Two strictly correlated electrons in a super-Gaussian cloud

In continuous three-dimensional space, two electrons have a density ρ ∝ exp(−r³). Pairs at distance d repel with w = 1/d. V is the least mean repulsion of any plan, a joint distribution of the two positions with density ρ.

Bounds on the repulsion are rounded outwards (lower ones down, upper ones up). Percentages come from the printed numbers, and the most that a wavefunction can save is rounded up.

The distance is at most r₁ + r₂, with equality on opposite sides of the centre. Its mean is therefore at most ∫rρ ≈ 1.786, and as w is falling and convex, V ≥ w(∫rρ) ≥ 0.559. Placing the second electron at −r₁ gives V ≤ ∫ρ/(4r) ≤ 0.678. Convexity also makes it best to match small radii with large ones, since swapping partners brings two distances closer together whenever one pair has both larger radii. With N(r) the mean number within r, the optimal plan has N(r₁) = t and N(r₂) = 2 − t, for t uniform in (0, 1). The two radii meet at r = 0.885.

To bound its energy, cut t into K equal slices. Since w is convex, a pair's mean repulsion in a slice is at least w at its mean distance (Jensen), and at most the chord of w there, drawn across all distances that the positions' ranges allow (w at the least, if they are unbounded). For K = 5, with the chords from unrounded radii:
t | inner radius | outer radius | mean distance | repulsion ≥ | ≤
0 to 0.2 | 0 to 0.472 | 1.32 to ∞ | 0.3516 + 1.477 | 0.546 | 0.758
0.2 to 0.4 | 0.472 to 0.607 | 1.17 to 1.32 | 0.544 + 1.24 | 0.560 | 0.564
0.4 to 0.6 | 0.607 to 0.709 | 1.06 to 1.17 | 0.6594 + 1.116 | 0.563 | 0.566
0.6 to 0.8 | 0.709 to 0.799 | 0.971 to 1.06 | 0.7549 + 1.017 | 0.564 | 0.566
0.8 to 1 | 0.799 to 0.885 | 0.885 to 0.971 | 0.842 + 0.928 | 0.564 | 0.567

Averaging over the slices, with the last upper bound standing for V in gap/V:
K | V ≥ | V ≤ | gap/V | time
1 | 0.559 | 1.130 | 102% | <0.01 s
2 | 0.559 | 0.736 | 32% | <0.01 s
5 | 0.5594 | 0.6042 | 8.0% | <0.01 s
20 | 0.5600 | 0.5662 | 1.1% | 0.02 s
100 | 0.56006 | 0.56075 | 0.12% | 0.06 s
500 | 0.560063 | 0.560148 | 0.015% | 0.3 s

The dual certificate is the Kantorovich potential u, with u′(r) = w′(r + f), where f is the partner's radius, and u(∞) = 0. Then u(r₁) + u(r₂) − w(d) is greatest on the plan, where it equals 1.085, so V = ∫ρu − 1.085. Uncertified values:
r | N(r) | f | w(r + f) | u(r) | u(f)
0.17 | 0.010 | 1.746 | 0.522 | 1.046 | 0.562
0.29 | 0.048 | 1.55 | 0.543 | 1.011 | 0.617
0.43 | 0.153 | 1.37 | 0.556 | 0.969 | 0.672
0.55 | 0.307 | 1.233 | 0.561 | 0.932 | 0.715
0.63 | 0.442 | 1.147 | 0.563 | 0.906 | 0.742
0.71 | 0.602 | 1.063 | 0.564 | 0.881 | 0.768
0.78 | 0.756 | 0.991 | 0.565 | 0.859 | 0.791
0.84 | 0.894 | 0.930 | 0.565 | 0.840 | 0.811
0.91 | 1.059 | 0.860 | 0.565 | 0.817 | 0.833
1 | 1.264 | 0.771 | 0.565 | 0.788 | 0.861
1.2 | 1.645 | 0.580 | 0.562 | 0.725 | 0.922
1.4 | 1.871 | 0.405 | 0.554 | 0.663 | 0.977

Two independent electrons with this density would repel by half the Hartree energy, 1.002. Keeping one inside r = 0.885 and one outside, at random angles, gives the outer one's ⟨1/r⟩ = 0.8897, which gains 25% of the possible saving. No wavefunction with this density can save more than 44.2% of the 1.002.